Density-matrix conditions for a seven-site cluster with 10 bonds in the Hubbard model

The seven sites have one orbital each, and the 10 bonds are 1–2–3–4–5–6, 1–4, 1–6, 2–7, 3–5 and 3–6. The Hamiltonian is H = −t Σ hᵢⱼ + Σ εᵢnᵢ + U Σ nᵢ↑nᵢ↓, where hᵢⱼ = Σσ (c†ᵢσ cⱼσ + h.c.) hops along a bond. Here t = −1 and U = 6, so energies are in units of |t|. The site energy εᵢ is 1 on sites 4 and 6, and 0 elsewhere.

We bound E₀, the lowest energy of this finite lattice model with nine electrons and any spin, by minimizing ⟨H⟩ under conditions that every two-electron density matrix obeys. The dual solutions are verified in interval arithmetic.

Bounds are rounded outwards (lower ones down, upper ones up). Gaps, gains and their percentages come from the printed numbers.

The one-electron levels are −2.300, −1.238, −0.510, 0.323, 1, 1.211 and 3.514, so nine free electrons leave an open shell, with one in the orbital at 1. The best determinant found gives E₀ ≤ 9.167 and a Lanczos vector of spin 1/2 over 735 determinants gives E₀ ≤ 8.358, a correlation energy of 0.809.

Averaged over spin rotations and the symmetry (4↔6), the one- and two-electron density matrices have 437 distinct entries, which fix ⟨H⟩ and are tied by ⟨Σnᵢ⟩ = 9 and ⟨c†c(Σnᵢ − 9)⟩ = 0. Condition D asks for ⟨A†A⟩ ≥ 0 for every combination A of products cc, which gives blocks of 28 singlet and 21 triplet pairs. Alone, it lets all 36 electron pairs take the ground state of two electrons with the one-body terms divided by 8. That energy is at least −0.4597 for a singlet and −0.4423 for a triplet, so E₀ ≥ 36×(−0.4597) = −16.5492. This puts 7.42 electrons in one orbital.

Q does the same for c†c†, and G for c†c less a constant, with 49 charge and 49 spin operators. T1 and T2 ask for ⟨A†A + AA†⟩ ≥ 0 with A made of ccc or of c†cc, in which three-electron terms cancel; T2 has 343 spin-½ and 147 spin-3/2 operators. Symmetry splits the blocks further.

conditions | largest block | seconds | E₀ ≥ | gap/correlation energy
DQ | 22 | 0.1 | 7.140 | 151%
DG | 37 | 0.2 | 6.354 | 248%
DQG | 37 | 0.2 | 7.977 | 47%
DQG + T1 | 76 | 0.5 | 8.107 | 31%
DQG + T2 terms within a bond | 48 | 0.2 | 7.988 | 46%
DQG + T2 terms on any two sites | 99 | 0.4 | 8.024 | 41%
DQG + T1 + T2 | 234 | 4.8 | 8.245 | 14%
DQG at Sᶻ = ½, without the spin average | 73 | 2.4 | 8.090 | 33%

The optima found violate the missing conditions by these lowest eigenvalues, for A with a unit vector of coefficients over distinct products of spin orbitals.

optimum | Q (singlet, triplet) | G (charge, spin) | T1 (spin ½, 3/2) | T2 (spin ½, 3/2)
D | −3.2, −3.2 | −8.3, −26 | −3.4, −3.4 | −26, −26
DQ | imposed | −0.18, −0.29 | −0.10, −0.080 | −0.32, −0.32
DG | −0.25, −0.062 | imposed | −0.21, −0.034 | −0.29, −0.11
DQG | imposed | imposed | −0.034, −0.022 | −0.060, −0.042
DQG + T1 | imposed | imposed | imposed | −0.035, −0.032

A most violated T2 operator at the DQG optimum has 2%, 60% and 38% of its weight on one, two and three sites. Of the 0.268 that T1 and T2 gain together, T1 alone brings 49% and T2 within bonds 4%. Taking one block out of DQG lowers its unrounded bound by 1.497 for Q's singlets, 0.308 for G's spin block, 0.062 for D's singlets, 0.051 for G's charge block and 0.011 for Q's triplets, and by under 0.001 for D's triplets. Some of the uncertified optimal moments compare with the symmetry-averaged trial state's as follows.

moment | DQ | DQG | all five | trial state
⟨n₁⟩ | 1.331 | 1.339 | 1.348 | 1.369
⟨n₂⟩ | 1.258 | 1.297 | 1.324 | 1.323
⟨n₃⟩ | 1.425 | 1.427 | 1.427 | 1.439
⟨n₄⟩ | 1.164 | 1.149 | 1.117 | 1.103
⟨n₅⟩ | 1.335 | 1.360 | 1.355 | 1.363
⟨n₁↑n₁↓⟩ | 0.335 | 0.348 | 0.361 | 0.386
⟨n₂↑n₂↓⟩ | 0.274 | 0.325 | 0.358 | 0.361
⟨n₃↑n₃↓⟩ | 0.429 | 0.442 | 0.449 | 0.464
⟨n₄↑n₄↓⟩ | 0.179 | 0.178 | 0.156 | 0.149
⟨n₅↑n₅↓⟩ | 0.342 | 0.377 | 0.378 | 0.391
⟨h₁₂⟩ | −1.098 | −0.917 | −0.957 | −1.028
⟨h₁₄⟩ | −0.403 | −0.468 | −0.425 | −0.375
⟨h₂₃⟩ | −0.264 | −0.403 | −0.372 | −0.296
⟨h₂₇⟩ | −1.173 | −1.004 | −1.006 | −1.038
⟨h₃₄⟩ | −0.824 | −0.742 | −0.743 | −0.768
⟨S₁·S₂⟩ | −0.377 | −0.182 | −0.177 | −0.192
⟨S₁·S₄⟩ | −0.096 | −0.111 | −0.099 | −0.082
⟨S₂·S₃⟩ | −0.004 | −0.009 | −0.015 | −0.005
⟨S₂·S₇⟩ | −0.396 | −0.226 | −0.208 | −0.223
natural occupation 4 | 1.802 | 1.605 | 1.646 | 1.723
natural occupation 5 | 1.183 | 1.133 | 1.046 | 1.000
natural occupation 6 | 0.175 | 0.447 | 0.451 | 0.370

As the electron number N varies, the first three rungs give these lower bounds.

N | best determinant | trial spin | E₀ ≤ | DQ | DG | DQG | last gap/correlation energy
5 | −3.690 | 1/2 | −4.609 | −5.879 | −5.109 | −5.055 | 49%
6 | −2.414 | 1 | −3.124 | −4.930 | −3.963 | −3.889 | 108%
7 | −0.727 | 1/2 | −1.225 | −2.987 | −1.903 | −1.788 | 113%
8 | 3.844 | 0 | 3.021 | 1.379 | 1.676 | 2.421 | 73%
9 | 9.167 | 1/2 | 8.358 | 7.140 | 6.354 | 7.977 | 47%
10 | 15.014 | 1 | 14.430 | 13.537 | 12.027 | 14.098 | 57%
11 | 21.157 | 1/2 | 20.587 | 20.258 | 18.720 | 20.537 | 8.8%